Smearing bounds for an electron gas

Point charges Z fill space on a rigid background of charge density −3/(4πr_s³), with Coulomb forces, in Hartree units. We bound the ground-state energy per particle, ε, at r_s = 0.4, 6, 30 and 100.

Species | Fixed share | Z | Principal masses | Statistics
A | 1 | 1 | 1, 1, 20 | Fermi, four flavours

Bounds are rounded outwards (lower ones down, upper ones up) unless marked "about". Gaps come from the printed numbers.

Following Lieb and Narnhofer, smear each charge over a radius R, with a share Q(y) of it within yR. By Newton's theorem that lowers the repulsion, and with the self-energies Z²α/R added the electrostatic energy is positive. Here α = (1 + ∫₀¹Q²/y² dy)/2. The background costs ZβR²/(2r_s³) more, with β = ∫₀¹y² dQ. The best R = r_s∛(Zα/β) bounds the potential energy by −cZ^(5/3)/r_s, where c = (3/2)∛(α²β).

(a) The density ∝ y(1 + 2y³)(1 − y³) has Q = (35/27)y⁴ + (20/27)y⁷ − (28/27)y¹⁰, so Q²/y² = (1225/729)y⁶ + (1400/729)y⁹ − (520/243)y¹² − (1120/729)y¹⁵ + (784/729)y¹⁸. Then 2α = 1 + 175/729 + 140/729 − 40/243 − 70/729 + 784/13851 = 70/57, and β = 70/81 + 140/243 − 70/81 = 140/243. So ∛(α/β) = 1.021 and c ≤ 0.9017.

(b) The density ∝ (1 + 5y)(1 − y) has Q = y³ + 3y⁴ − 3y⁵, so Q²/y² = y⁴ + 6y⁵ + 3y⁶ − 18y⁷ + 9y⁸. Then 2α = 1 + 1/5 + 1 + 3/7 − 9/4 + 1 = 193/140, and β = 3/5 + 2 − 15/7 = 16/35. So ∛(α/β) = 1.147 and c ≤ 0.9017.

(c) The density ∝ y(1 + 3y³)(1 − y³) has Q = (35/33)y⁴ + (40/33)y⁷ − (14/11)y¹⁰, so Q²/y² = (1225/1089)y⁶ + (2800/1089)y⁹ − (1340/1089)y¹² − (1120/363)y¹⁵ + (196/121)y¹⁸. Then 2α = 1 + 175/1089 + 280/1089 − 1340/14157 − 70/363 + 196/2299 = 36330/29887, and β = 70/99 + 280/297 − 35/33 = 175/297. So ∛(α/β) = 1.010 and c ≤ 0.9024.

The uniform ball has α = β = 3/5 and c = 9/10, the best of these. Ideal Fermi seas, with the masses' geometric mean, bound the kinetic energy by about 0.25644/r_s². From above, fermions take the best of a Fermi sea, a polarized one and a polarized determinant of Gaussians on a bcc lattice.

r_s | 0.4 | 6 | 30 | 100
ε ≥, (a) | −0.652 | −0.1432 | −0.02978 | −0.008992
ε ≥, (b) | −0.652 | −0.1432 | −0.02978 | −0.008992
ε ≥, (c) | −0.654 | −0.1433 | −0.02980 | −0.008999
ε ≥, uniform balls | −0.648 | −0.1429 | −0.02972 | −0.008975
ε ≤ | 0.842 (sea) | −0.0654 (crystal) | −0.02232 (crystal) | −0.007717 (crystal)
best gap/(0.9/r_s) | 66% | 52% | 25% | 14%